Closed-walk bounds for the Kitaev model on the bond-decorated martini lattice, K = (1, 1, 1)

Spins 1/2, with their three Pauli matrices Γ, sit on the infinite martini lattice with an extra site on every bond. Its 2D cell has ten sites (A1 to A3, B, C1 to C3, D1 to D3), and D2(0,1) is D2 shifted by (0,1) cells. Each cell's twelve bonds form three symmetry classes:
class 1, K₁ = 1: A1–C1, A1–C3, A2–C1, A2–C2, A3–C2, A3–C3 (making hexagons)
class 2, K₂ = 1: A1–D2, A2–D1, A3–D3 (making dimers)
class 3, K₃ = 1: B–D1, B–D2(0,1), B–D3(1,0) (making three-arm stars)
A site uses a different Γ for each of its bonds in H = Σ K ΓᵢΓⱼ. Bound the ground-state energy per site, e, without assuming a flux sector.

Bounds are rounded outwards (lower ones down, upper ones up), and any percentage after “over” down. Gaps come from the printed bounds.

Kitaev's mapping turns H into free Majorana fermions with conserved bond signs uᵢⱼ = −uⱼᵢ = ±1. For the best signs, e = −⟨|ε|⟩/2, averaged over the eigenvalues ε of Mᵢⱼ = iKuᵢⱼ. Row sums show |ε| ≤ 3. The moments μₙ = ⟨εⁿ⟩ count closed walks, and odd loops cancel against their reverses. Let w₁ be the mean product of iu around these loops, from −1 (π flux) to 1:
w₁: A1–C1–A2–C2–A3–C3, one hexagon a cell
With ΣK² = 3 at A1, 3 at B, 2 at C1 and 2 at D1,
  μ₂ = 12/5
  μ₄ = 48/5
  μ₆ = 216/5 + (6/5)w₁
  μ₈ = 1032/5 + (72/5)w₁
  μ₁₀ = 5112/5 + 120w₁

Per cell, M maps the amplitudes of six C and D sites onto only four A and B sites, so 1/5 of the modes are zero in every sector. Leaving those out makes μ₀ = 4/5. Cauchy–Schwarz gives e ≥ −√(μ₀μ₂)/2 ≥ −0.6929. An even polynomial that touches t = |ε| from above at 3/2 and 2 uses more:
  2196 + 2245t² − 248t⁴ + 16t⁶ − 4116t = (2t − 3)²(t − 2)²(61 + 28t + 4t²) ≥ 0.
Averaging gives 4116⟨|ε|⟩ ≤ 27276/5 + (96/5)w₁, which is at most 27372/5, at w₁ = 1. So e ≥ −2281/3430 > −0.6651.

For a trial sector, take u = 1 along each bond as listed, but −1 on A3–D3, repeated in every cell. Then w₁ = 1, and this sector has μ₄ = 48/5 and μ₆ = 222/5. Hölder's inequality gives e ≤ −√(μ₂³/μ₄)/2 ≤ −0.6000, and polynomials under |ε| of degree 8, 12, 16, 20 and 60 give −0.6493, −0.6578, −0.6600, −0.6606 and −0.6606. An uncertified band sum is −0.6607.

Any even polynomial above |ε| on [0, 3] bounds e from below once every loop is given its worst flux. A linear program picks one of each degree, and Sturm's theorem checks it. The last two columns describe the uncertified optimum, and unlike the others use that two loops' signs can fix a third's.
degree | loop types | e ≥ | relative gap to −0.6606 | touches at t | w₁
2 | 0 | −0.6929 | 4.9% | 1.7 | –
4 | 0 | −0.6762 | 2.4% | 1.6, 3.0 | –
6 | 1 | −0.6633 | 0.41% | 1.2, 2.2 | 1
8 | 1 | −0.6624 | 0.27% | 1.2, 2.2, 3.0 | 1
10 | 1 | −0.6611 | 0.076% | 1.0, 1.7, 2.3 | 1
12 | 1 | −0.6610 | 0.061% | 1.0, 1.7, 2.3, 3.0 | 1
14 | 1 | −0.6608 | 0.030% | 0.9, 1.5, 2.0, 2.4 | 1
16 | 1 | −0.6608 | 0.030% | 0.9, 1.4, 2.0, 2.4, 3.0 | 1
18 | 2 | −0.6607 | 0.015% | 0.9, 1.4, 1.9, 2.2, 2.4 | 1
20 | 4 | −0.6607 | 0.015% | 0.9, 1.4, 1.8, 2.2, 2.4, 3.0 | 1

The best lower bound is the table's entry for degree 18, from a separate polynomial that isn't printed. So −0.6607 ≤ e ≤ −0.6606. At degree 20, and using that two loops' signs can fix a third's, w₁ ≤ 0.95 would force e ≥ −0.6605, so over 97% of those hexagons have zero flux.